Lowest level of a quantum-well structure with 350 meV barriers

In this cross-section the outer rectangles reach to infinity. The inner columns are 4, 4 and 3 nm wide, and the inner rows, from the top, 8, 5 and 4 nm high.

  1    2    3    4    5
  6   [7]   8    9   10
 11  [12] [13] [14]  15
[16] [17] [18] [19]  20
 21  [22] [23]  24   25

Brackets mark the well material, with V = 0 and effective mass m = 0.067. Elsewhere V = 350 meV and m = 0.1. Bound the lowest level E of −∇·c∇ + V in the plane, where c = (38.1/m) meV·nm², and its binding energy below the continuum of the quantum wells. Then bound the probabilities of some well-occupied rectangles.

Bounds, including those on the binding energy and probabilities, are rounded outwards (lower ones down, upper ones up). Gaps, binding energies and the probabilities' ranges come from the printed bounds.

In meV and nm, c = 568.7 in the well and 381.0 outside. Motion along any one column or row costs at least that line's one-dimensional lowest level ε.

line | well widths | ε ≥
column 1, 6, 11, 16, 21 | 4 nm | 110
column 2, 7, 12, 17, 22 | unbounded | 0
column 3, 8, 13, 18, 23 | unbounded | 0
column 4, 9, 14, 19, 24 | 9 nm | 38.2
column 5, 10, 15, 20, 25 | no well | 350
row 1, 2, 3, 4, 5 | no well | 350
row 6, 7, 8, 9, 10 | 4 nm | 110
row 11, 12, 13, 14, 15 | 11 nm | 28.1
row 16, 17, 18, 19, 20 | unbounded | 0
row 21, 22, 23, 24, 25 | 8 nm | 45.3

The outermost lines put the continuum's edge between 45.3919 and 45.3920. With ε as the potential along the other axis, and the smaller c throughout, the adiabatic bound is E ≥ 23.1 by columns and 28.8 by rows. Hard walls around an 8 nm strip give E ≤ 568.7×π²/64 ≤ 87.8, too high to show binding.

Hersch's method gives each shared border its own number p, and adds p∫ψ² over that border to the energy on one side and −p∫ψ² on the other, which changes nothing in total. Each rectangle then separates into intervals with these Robin coefficients at their ends (c∂ψ/∂n + pψ = 0), and E is at least the lowest rectangle's level. The table gives each interval's two coefficients and its ground state, with rounded constants and coordinates measured within the rectangle, and adds up the exact levels, each rounded down.

rectangle | x ends: ground state | y ends: ground state | level ≥
1 | (open, −135): exp(0.354x) | (−315, open): exp(−0.827y) | 350 − 47.9 − 260.5 = 41.6
2 | (135, 340): sin(0.445(4−x) + 0.46) | (−380, open): exp(−0.997y) | 350 + 75.4 − 379.1 = 46.3
3 | (−340, 290): cosh(0.893(4−x) + 1.3) | (−25, open): exp(−0.0656y) | 350 − 303.5 − 1.7 = 44.8
4 | (−290, 5): cosh(0.775(3−x) + 0.017) | (−170, open): exp(−0.446y) | 350 − 229.1 − 75.9 = 45.0
5 | (−5, open): exp(−0.0131x) | (−340, open): exp(−0.892y) | 350 − 0.1 − 303.5 = 46.4
6 | (open, −350): exp(0.919x) | (20, 315): sin(0.199(8−y) + 0.24) | 350 − 321.6 + 15.0 = 43.4
7 | (350, 150): sin(0.396x + 0.57) | (−165, 380): sinh(0.288(8−y) + 0.46) | 89.3 − 47.2 = 42.1
8 | (−150, 10): cosh(0.419(4−x) + 0.063) | (−300, 25): cosh(0.787(8−y) + 0.084) | 350 − 66.9 − 236.3 = 46.8
9 | (−10, 250): sin(0.339(3−x) + 0.48) | (−365, 170): cosh(0.958(8−y) + 0.50) | 350 + 43.7 − 349.7 = 44.0
10 | (−250, open): exp(−0.656x) | (−230, 340): sinh(0.604(8−y) + 0.82) | 350 − 164.1 − 138.9 = 47.0
11 | (open, −260): exp(0.682x) | (−220, −20): cosh(0.582(5−y) − 0.091) | 350 − 177.5 − 128.9 = 43.6
12 | (260, −10): sin(0.250x + 0.50) | (−50, 165): sin(0.105(5−y) + 0.35) | 35.5 + 6.3 = 41.8
13 | (10, 95): cos(0.198x − 0.089) | (−35, 300): sin(0.182(5−y) + 0.33) | 22.2 + 18.9 = 41.1
14 | (−95, 350): sin(0.179(3−x) + 0.28) | (−30, 365): sin(0.202(5−y) + 0.31) | 18.2 + 23.2 = 41.4
15 | (−350, open): exp(−0.919x) | (−25, 230): sin(0.187(5−y) + 0.30) | 350 − 321.6 + 13.2 = 41.6
16 | (open, −130): exp(0.229x) | (135, 220): cos(0.355y − 0.59) | −29.8 + 71.5 = 41.7
17 | (130, −10): cos(0.194x − 0.87) | (35, 50): cos(0.188y − 0.32) | 21.4 + 20.1 = 41.5
18 | (10, 105): cos(0.205x − 0.086) | (40, 35): cos(0.178y − 0.38) | 23.8 + 17.9 = 41.7
19 | (−105, 360): sin(0.150(3−x) + 0.23) | (105, 30): cos(0.227y − 0.68) | 12.7 + 29.4 = 42.1
20 | (−360, open): exp(−0.945x) | (225, 25): sin(0.319y + 0.50) | 350 − 340.2 + 38.8 = 48.6
21 | (open, −315): exp(0.827x) | (open, −135): exp(0.354y) | 350 − 260.5 − 47.9 = 41.6
22 | (315, 0): cos(0.277(4−x)) | (open, −35): exp(0.0615y) | 43.5 − 2.2 = 41.3
23 | (0, 325): cos(0.279x) | (open, −40): exp(0.0703y) | 44.3 − 2.9 = 41.4
24 | (−325, 255): cosh(0.854(3−x) + 1.1) | (open, −105): exp(0.276y) | 350 − 278.1 − 29.0 = 42.9
25 | (−255, open): exp(−0.669x) | (open, −225): exp(0.591y) | 350 − 170.7 − 132.9 = 46.4

Hence E ≥ 41.1, set by rectangle 13. Subdividing tightens this. Each row below uses the optimal p on its grid for the lower bound, and Rayleigh–Ritz with piecewise biquadratic functions for the upper one. Those end in exponential tails.

parts per inner side | per open side | numbers p | lower | upper | gap/binding | time
1 | 1 | 40 | 41.62 | 46.78 | 224% | 8 ms
2 | 2 | 180 | 42.78 | 43.34 | 24% | 30 ms
4 | 4 | 760 | 42.99 | 43.12 | 5.7% | 80 ms
8 | 8 | 3120 | 43.064 | 43.095 | 1.3% | 0.4 s
16 | 17 | 13284 | 43.0853 | 43.0928 | 0.33% | 2.4 s

It binds by 2.2991 to 2.3067 meV (the table divides by the first), where the adiabatic bound allows 16.6 and the certificate 4.3.

Add a potential ±v where the ground state has probability P. As a trial state it gives E(±v) ≤ E ± vP, so with E ≤ 43.0928, Hersch's lower bounds on E(+v) and E(−v) confine P.

place | v | E(+v) ≥ | E(−v) ≥ | proved range of P | best trial state
23 | 2 | 43.5311 | 42.5628 | 21.9% to 26.5% | 24.3%
22 | 2 | 43.5241 | 42.5691 | 21.5% to 26.2% | 23.9%
18 | 2 | 43.3292 | 42.7896 | 11.8% to 15.2% | 13.5%
17 | 5 | 43.6271 | 42.4468 | 10.6% to 13.0% | 11.8%
the barrier | 5 | 43.2243 | 42.9030 | 2.6% to 3.8% | 3.2%